Slicing a planar region

(a) A particle is confined by hard walls to |x| < 1 and 0 < y < w, where w = 1/4 + x/8. Enclose the lowest eigenvalue E₀ of −∇².
(b) As in (a), with w = 1/3 + x/6.
(c) As in (a), with w = 1 + x/2.

Bounds are rounded outwards (lower ones down, upper ones up), and the constants 5.78 and 49/5 are rounded down. Gaps and percentages come from the rounded numbers as printed.

(a) As
  3/8 − w = 1/8 − x/8 = (1/8)(1 − x) ≥ 0
the region fits in a rectangle, and E₀ ≥ π²(1/4 + 64/9) = 265π²/36 > 72.6. The region's area is 1/2, so by Faber–Krahn, with the unit disc's level above 5.78, E₀ ≥ 5.78π/(1/2) = 289π/25 > 36.3.

Each vertical slice costs at least π²/w², and π² > 49/5. So for any f(x) > 0, E₀ ≥ inf U with U = 49/(5w²) − f″/f.

f = (1 − x)^(1/2) (1 + x) has −f″/f = −(3x − 5)/(4(1 + x)(x − 1)²), and
  (1 + x)(1 − x)²(2 + x)²(U − 87) = 1421/5 − 3126x/5 − 399x²/20 + 14269x³/20 − 261x⁴ − 87x⁵ = (x − 4/5)²[(1 + x)[(1 − x)(2001/5 + 87x) + 4181/100] + 33/125] + 3577/3125 ≥ 0
so E₀ ≥ 87.

f = (1 − x²)e^(x/2) has −f″/f = −(7 + x)/(4(x − 1)), and
  (1 − x)(2 + x)²(U − 179/2) = 1381/5 − 3096x/5 + 1085x²/4 + 359x³/4 = (x − 4/5)²(6181/20 + 359x/4) + (529/5)(x − 99/115)² ≥ 0
so E₀ ≥ 179/2 = 89.5.

The state g(x)√(2/w) sin(πy/w) has the energy ∫[g′² + π²g²/w² + (π²/3 + 1/4)g²w′²/w²] and the squared norm ∫g², if g(±1) = 0. For g = 4(1 + x)⁵(1 − x)w = 1 + 9x/2 + 7x² + 5x³/2 − 5x⁴ − 13x⁵/2 − 3x⁶ − x⁷/2,
  ∫g′² = 81/2 + 527/3 − 637/2 − 178 + 6895/18 + 1103/11 + 49/26 = 263680/1287
  ∫g²/w² = 32 + 832/3 + 96 − 384 + 160/3 + 832/11 + 32/13 = 65536/429
  ∫g²w′²/w² = 1/2 + 13/3 + 3/2 − 6 + 5/6 + 13/11 + 1/26 = 1024/429
  ∫g² = 2 + 137/6 + 123/5 − 513/14 − 12 + 279/22 + 31/13 + 1/30 = 238592/15015
so E₀ ≤ [263680/1287 + 256/429 + π²(65536/429 + 1024/1287)]/(238592/15015) < 108.4.

So 89.5 ≤ E₀ ≤ 108.4, a gap of 18% of E₀ itself. Numerically (uncertified) E₀ ≈ 106.74. On the same scale the lower bounds 72.6, 36.3, 87.0 and 89.5 miss it by 32%, 66%, 18% and 16%, and the upper by 1.6%.

(b) As
  1/2 − w = 1/6 − x/6 = (1/6)(1 − x) ≥ 0
the region fits in a rectangle, and E₀ ≥ π²(1/4 + 4) = 17π²/4 > 41.9. The region's area is 2/3, so by Faber–Krahn, with the unit disc's level above 5.78, E₀ ≥ 5.78π/(2/3) = 867π/100 > 27.2.

f = (1 − x)^(1/2) (1 + x) has −f″/f = −(3x − 5)/(4(1 + x)(x − 1)²), and
  (1 + x)(1 − x)²(2 + x)²(U − 52) = 749/5 − 1754x/5 + 189x²/20 + 8081x³/20 − 156x⁴ − 52x⁵ = (x − 3/4)²[(1 + x)[(1 − x)(234 + 52x) + 303/10] + 9/40] + (643/640 − 49x/160) ≥ 0
so E₀ ≥ 52.

f = (1 − x²)e^(x/2) has −f″/f = −(7 + x)/(4(x − 1)), and
  (1 − x)(2 + x)²(U − 54) = 719/5 − 1724x/5 + 659x²/4 + 217x³/4 = (x − 4/5)²(8369/60 + 217x/4) + (1681/15)(x − 143/205)² ≥ 0
so E₀ ≥ 54.

For g = 3(1 + x)⁴(1 − x)w = 1 + 7x/2 + 7x²/2 − x³ − 4x⁴ − 5x⁵/2 − x⁶/2,
  ∫g′² = 49/2 + 56/3 − 121 + 578/7 + 1009/18 + 18/11 = 43264/693
  ∫g²/w² = 18 + 78 − 252/5 − 36 + 26 + 18/11 = 2048/55
  ∫g²w′²/w² = 1/2 + 13/6 − 7/5 − 1 + 13/18 + 1/22 = 512/495
  ∫g² = 2 + 77/6 − 11/10 − 13 + 35/9 + 41/22 + 1/26 = 41984/6435
so E₀ ≤ [43264/693 + 128/495 + π²(2048/55 + 512/1485)]/(41984/6435) < 66.5.

So 54.0 ≤ E₀ ≤ 66.5, a gap of 19% of E₀ itself. Numerically (uncertified) E₀ ≈ 65.47. On the same scale the lower bounds 41.9, 27.2, 52.0 and 54.0 miss it by 36%, 58%, 21% and 18%, and the upper by 1.6%.

(c) As
  3/2 − w = 1/2 − x/2 = (1/2)(1 − x) ≥ 0
the region fits in a rectangle, and E₀ ≥ π²(1/4 + 4/9) = 25π²/36 > 6.8. The region's area is 2, so by Faber–Krahn, with the unit disc's level above 5.78, E₀ ≥ 5.78π/2 = 289π/100 > 9.0.

f = (1 − x)^(1/2) (1 + x) has −f″/f = −(3x − 5)/(4(1 + x)(x − 1)²), and
  (1 + x)(1 − x)²(2 + x)²(U − 25/3) = 163/15 − 186x/5 + 1043x²/60 + 2807x³/60 − 25x⁴ − 25x⁵/3 = (x − 1/2)²[(1 + x)[(1 − x)(100/3 + 25x/3) + 36/5] + 43/60] + (133/240 + x/6) ≥ 0
so E₀ ≥ 25/3 > 8.3.

f = (1 − x²)e^(x/2) has −f″/f = −(7 + x)/(4(x − 1)), and
  (1 − x)(2 + x)²(U − 39/4) = 36/5 − 156x/5 + 32x² + 10x³ = (x − 2/5)²(40 + 10x) + (4/5)(1 − x) ≥ 0
so E₀ ≥ 39/4 > 9.7.

For g = (1 + x)²(1 − x)w = 1 + 3x/2 − x²/2 − 3x³/2 − x⁴/2,
  ∫g′² = 9/2 − 25/3 + 97/10 + 8/7 = 736/105
  ∫g²/w² = 2 − 2/3 − 2/5 + 2/7 = 128/105
  ∫g²w′²/w² = 1/2 − 1/6 − 1/10 + 1/14 = 32/105
  ∫g² = 2 + 5/6 − 21/10 + 11/14 + 1/18 = 496/315
so E₀ ≤ [736/105 + 8/105 + π²(128/105 + 32/315)]/(496/315) = 9/2 + 26π²/31 < 12.8.

So 9.7 ≤ E₀ ≤ 12.8, a gap of 25% of E₀ itself. Numerically (uncertified) E₀ ≈ 12.34. On the same scale the lower bounds 6.8, 9.0, 8.3 and 9.7 miss it by 45%, 27%, 33% and 21%, and the upper by 3.7%.